Quantum Max Cut on a triangle-free graph with 14 vertices and 20 edges

On 14 qubits, hᵢⱼ = (1 − SWAPᵢⱼ)/2 projects on a singlet. Bound the top eigenvalue λ of Σ hᵢⱼ over the 20 edges 1–2, 1–7, 2–3, 2–12, 3–4, 3–11, 3–13, 4–5, 4–12, 5–6, 6–7, 6–9, 7–8, 8–9, 8–14, 9–10, 10–11, 11–12, 12–13, 13–14.

Bounds are rounded outwards (lower ones down, upper ones up). Percentages come from the printed bounds, and the share of λ that the matching achieves is rounded down.

Any state's score bounds λ from below. A maximum cut, {1,3,5,7,9,10,12,14} | {2,4,6,8,11,13}, misses 1–7, 9–10, and scores 18/2 as a product state. Singlets on the matching 1–2, 3–4, 5–6, 7–8, 9–10, 11–12, 13–14 leave 1/4 on the other edges, and score 7 + 13/4 = 10.25.

From above, a star of d edges has Σh ≤ (d+1)/2, so the positive parts of 2⟨h⟩ − 1 form a fractional matching. Its dual, yᵢ + yⱼ ≥ 1 with y = 1/2 on every vertex, gives λ ≤ (20 + 7)/2 = 13.5.

Squares of Hermitian operators are nonnegative, and expand by h² = h and {hᵢⱼ, hᵢₖ} = (hᵢⱼ + hᵢₖ − hⱼₖ)/2. Images are under the 16 symmetries generated by (4 13)(5 14)(6 8), (3 12) and (1 5)(2 4)(6 7)(8 9)(10 14)(11 13).
  (3 − 2(h₁,₂ + h₁,₇))² = 9 − 6(h₁,₂ + h₁,₇) − 2h₂,₇, weight 5, 4 images
  (2 − (h₁,₂ + h₂,₃ + h₂,₁₂))² = 4 − 2(h₁,₂ + h₂,₃ + h₂,₁₂) − 0.5(h₁,₃ + h₁,₁₂ + h₃,₁₂), weight 15, 4 images
  (5 − 2(h₂,₃ + h₃,₄ + h₃,₁₁ + h₃,₁₃))² = 25 − 10(h₂,₃ + h₃,₄ + h₃,₁₁ + h₃,₁₃) − 2(h₂,₄ + h₂,₁₁ + h₂,₁₃ + h₄,₁₁ + h₄,₁₃ + h₁₁,₁₃), weight 3, 2 images
  (2 − (h₁,₇ + h₆,₇ + h₇,₈))² = 4 − 2(h₁,₇ + h₆,₇ + h₇,₈) − 0.5(h₁,₆ + h₁,₈ + h₆,₈), weight 15, 4 images
The weighted sum is ≥ 0, with constant 4×5×9 + 4×15×4 + 2×3×25 + 4×15×4 = 810. Dropping non-edges, each coefficient of −h should reach 60:
  1–2, 4–5, 10–11, 13–14: 5×6 + 15×2 = 60
  1–7, 5–6, 8–14, 9–10: 5×6 + 15×2 = 60
  8 edges like 2–3: 15×2 + 3×10 = 60
  6–7, 6–9, 7–8, 8–9: 2×15×2 = 60
So λ ≤ 810/60 = 13.5.

Diagonalization certifies 12.2620 ≤ λ ≤ 12.2621. Measured from the lower end, the stars are 10% off and these squares 10%. At level k of a hierarchy, a semidefinite program finds the best sum of squares of degree-k polynomials in Paulis or swaps:
  Pauli level 1 (19 moments): λ ≤ 18.6835, 52% off
  swap level 1 (379 moments, 0.1 s): λ ≤ 12.7084, 3.6% off
  Pauli level 2 (379 moments, 0.4 s): λ ≤ 12.4162, 1.3% off
  swap level 1 plus products of two edges (1134 moments, 2 s): λ ≤ 12.2880, 0.21% off

Uncertified ⟨h⟩ at swap level 1 (in brackets, the top eigenstate), for one edge of each symmetry class: 0.71 (0.64) on 1–2, 0.66 (0.65) on 1–7, 0.59 (0.59) on 2–3, 0.62 (0.59) on 6–7.

Total spin 7 scores 0. For each lower total spin S, the top eigenvalue, and its bound from swap level 1 with ⟨hS²⟩ = S(S+1)⟨h⟩ imposed:
  S = 6, irrep [13,1], dimension 14 − 1 = 13: x/2 ≈ 3.235, where x³ − 10x² + 25x − 14 = 0; bound 3.241
  S = 5, irrep [12,2], dimension 91 − 14 = 77: 5.881; bound 6.043
  S = 4, irrep [11,3], dimension 364 − 91 = 273: 8.095; bound 8.459
  S = 3, irrep [10,4], dimension 1001 − 364 = 637: 9.865; bound 10.355
  S = 2, irrep [9,5], dimension 2002 − 1001 = 1001: 11.024; bound 11.662
  S = 1, irrep [8,6], dimension 3003 − 2002 = 1001: 11.959; bound 12.495
  S = 0, irrep [7,7], dimension 3432 − 3003 = 429: 12.262; bound 12.673
Only S = 0 and 1 have bounds reaching λ.

By the printed squares alone, the matching achieves 10.25/13.5 ≥ 75.9% of λ.